Weighted clusters for a compass-type model on the face-centred cubic lattice, K = (−1, −1)

Spins 1/2 with Pauli matrices σ = (X, Y, Z) sit on the infinite face-centred cubic lattice. Its 3D cell has two sites (A1, A2), and A1(1,0,0) is A1 shifted by (1,0,0) cells. Each cell's twelve bonds form two symmetry classes:
class 1, K₁ = −1: x-bonds A1–A1(1,0,0), A2–A2(0,1,0); y-bonds A1–A1(0,1,0), A2–A2(1,0,0) (making sheets)
class 2, K₂ = −1: z-bonds A1–A2, A1–A2(−1,0,0), A1–A2(0,−1,0), A1–A2(0,0,−1), A1–A2(−1,−1,0), A1–A2(−1,0,−1), A1–A2(0,−1,−1), A1–A2(−1,−1,−1) (making a connected net)
H = Σ K σᵞᵢσᵞⱼ counts each bond once. Here γ is the bond's own axis. Bound the ground-state energy per site, e.

Bounds are rounded outwards (lower ones down, upper ones up), and a tiny safety margin can shift even round values. Gaps and percentages come from the printed numbers.

Let k₁, k₂ be the means of ⟨σᵞσᵞ⟩ over each class. Then e = −2k₁ − 4k₂. A symmetry that permutes the bonds' axes permutes X, Y and Z with them, by a rotation that includes time reversal if the permutation is odd. A site's half of its bonds splits by axis into anticommuting sums, with norms (1, 1, 4) at A1. Their squares add, so e ≥ −√(1² + 1² + 4²) ≥ −4.2427.

Any state bounds e from above. These repeat a unit along the given cell vectors, perhaps with commuting or disjoint gates on top, so that interval arithmetic can evaluate them on the infinite lattice.
optimized unit | repeated by | e ≤
two unentangled spins | (1,0,0) (0,1,0) (0,0,1) | −4 + 10⁻⁶
two spins with 12 commuting gates exp(−iθSᶻSᶻ), one a bond, in local axes | (1,0,0) (0,1,0) (0,0,1) | −4.0621
one 16-site cluster | (2,0,−1) (1,1,1) (0,2,−1) | −4.0312
one 16-site cluster joined by four 4-site gates | (2,0,−1) (1,1,1) (0,2,−1) | −4.0429

For Anderson's cluster bound, spread one cell's total couplings, −4 for k₁ and −8 for k₂, over the matching terms in a cluster, to make an operator W. Averaged over its symmetry copies, ⟨W⟩ = 2e in the ground state, so e ≥ λ/2 for its lowest eigenvalue λ. The weights can be tuned, and other terms added with weights that cancel over equivalent places, since neither changes that average. These are six of 50 clusters tried with tuned weights, each the best trade-off of bound and simplicity in its size range, except V, picked as a weaker contrast:
I, a class-2 bond with three of its 18 neighbours: A1, A2, A1(0,1,0), A2(−1,0,0), A1(1,0,0)
II, a class-2 bond with five of its 18 neighbours: A1, A2, A1(0,1,0), A2(−1,0,0), A1(1,0,0), A2(0,−1,0), A1(0,0,1)
III, a tetrahedron with five of its 24 neighbours: A1, A2, A1(1,0,0), A2(0,−1,0), A1(0,0,1), A2(−1,0,0), A2(−1,−1,0), A1(0,1,0), A1(0,−1,0)
IV, a triangle with seven of its 22 neighbours: A1, A2, A2(0,−1,0), A1(1,0,0), A1(0,0,1), A2(−1,0,0), A2(−1,−1,0), A1(−1,0,0), A1(0,1,0), A1(0,−1,0)
V, A1 with eight of its twelve neighbours and two further sites: A1, A2, A2(−1,0,0), A2(0,−1,0), A2(0,0,−1), A2(−1,−1,0), A2(−1,0,−1), A2(0,−1,−1), A2(−1,−1,−1), A1(0,0,1), A1(0,0,−1)
VI, a class-1 square with ten of its 26 neighbours: A1, A1(1,0,0), A1(1,1,0), A1(0,1,0), A2, A2(0,0,−1), A2(1,0,0), A2(−1,0,0), A2(0,1,0), A2(0,−1,0), A2(1,0,−1), A2(−1,0,−1), A2(0,1,−1), A2(0,−1,−1)

The table has certified lower bounds on e, with the number of free weights in brackets. The gap is from a row's best bound to the best trial state's energy, relative to that energy's magnitude, 4.0621.
cluster | sites | bonds by class | equal weights | tuned weights | added pair terms | added four-site terms | gap | seconds
I | 5 | 3+5 | −4.2249 | −4.2032 (6) | −4.1480 (21) | −4.1436 (51) | 2.0% | 0.2
II | 7 | 4+10 | −4.2155 | −4.1308 (6) | −4.1307 (20) | −4.1307 (150) | 1.7% | 0.8
III | 9 | 7+14 | −4.1555 | −4.1078 (10) | −4.0874 (46) | not run | 0.62% | 2
IV | 10 | 8+16 | −4.1472 | −4.0925 (3) | −4.0703 (11) | not run | 0.20% | 0.5
V | 11 | 8+16 | −4.2427 | −4.2427 (1) | −4.1306 (4) | −4.1306 (21) | 1.7% | 0.8
VI | 14 | 12+24 | −4.1393 | −4.0918 (2) | −4.0699 (12) | not run | 0.19% | 12
On VI, tuned weights close 62% of the gap from −4.1393 and added pair terms 28%. The 10 sites of IV beat the 11 of V by 0.0603.

Number the sites of IV from 1 to 10. Each row's terms share its weight evenly.
for | terms | equal weight | mean in a ground state of that W | tuned weight
k₁ | 1–4, 1–8, 1–9, 1–10 | −2 | 0.169 | −2.5
k₁ | 2–3, 2–6, 3–7, 6–7 | −2 | 0.128 | −1.5
k₂ | 1–2, 1–3, 1–6, 1–7 | −2 | 0.929 | −7.3
k₂ | 2–4, 2–9, 3–4, 3–10, 6–8, 6–9, 7–8, 7–10 | −4 | 0.969 | −0.7
k₂ | 2–5, 3–5, 5–6, 5–7 | −2 | 0.983 | 0
Equal weights let k₂ be 0.929 on 1–2 but 0.983 on the equivalent 2–5. Tuning gives these two terms the weights −1.8 and 0, and both means become 0.974 in a mixture of the tuned W's lowest states. With these rounded weights, interval Cholesky factorization proves W ≥ −8.1851, so e ≥ −4.0926. The table's −4.0925 comes from a separate certificate, with the weights tuned to seven decimals.

That optimum still tells apart operators that the lattice makes equivalent. Added terms equalize the set below, the best of up to four tried, using one of the eight further free weights.
added terms | mean beforehand | weight
Z₁Z₄, Z₁Z₉, Z₁Z₈, Z₁Z₁₀ | 0.975 | −3.66
Z₂Z₃, Z₂Z₆, Z₃Z₇, Z₆Z₇ | 0.990 | 3.66
The five earlier weights are now −3.42, −0.58, −10.71, 2.71, 0. With this rounding, W ≥ −8.1441, so e ≥ −4.0721, a gain of 0.0205. The table's −4.0703 comes from a separate certificate, with all eleven free weights tuned to seven decimals.

The best lower bound is the table's entry for VI with added pair terms, whose certificate isn't printed. So −4.0699 ≤ e ≤ −4.0621, which is 0.0621 to 0.0699 below the unentangled state's −4.
uncertified mean | optimum of cluster VI | best trial state | difference × coefficient in e
k₁ | 0.0741 | 0.0618 | 0.0246
k₂ | 0.9804 | 0.9847 | −0.0172
The last column adds up to 0.0074, which differs from cluster VI's gap of 0.0078 owing to rounding.

Retuning cluster IV, without added terms, at other values of K₂ gives these bounds, beside its uncertified means:
K₂ | e ≥ | k₁ | k₂
−1.75 | −7.0505 | 0.05 | 0.99
−1.5 | −6.0595 | 0.06 | 0.99
−1.25 | −5.0724 | 0.08 | 0.98
−0.75 | −3.1286 | 0.14 | 0.95
−0.5 | −2.2133 | 0.25 | 0.86
0 | −1.4143 | 0.71 | 0.00
Used as a trial state at another K₂, the original ground state has energy e + (4k₂)(K₂ + 1), which can't be below that row's bound. Since e ≤ −4.0621, K₂ = −0.75 gives k₂ ≥ (−3.1286 + 4.0621)/1 ≥ 0.933 and K₂ = −1.75 gives k₂ ≤ (−7.0505 + 4.0621)/(−3) ≤ 0.997.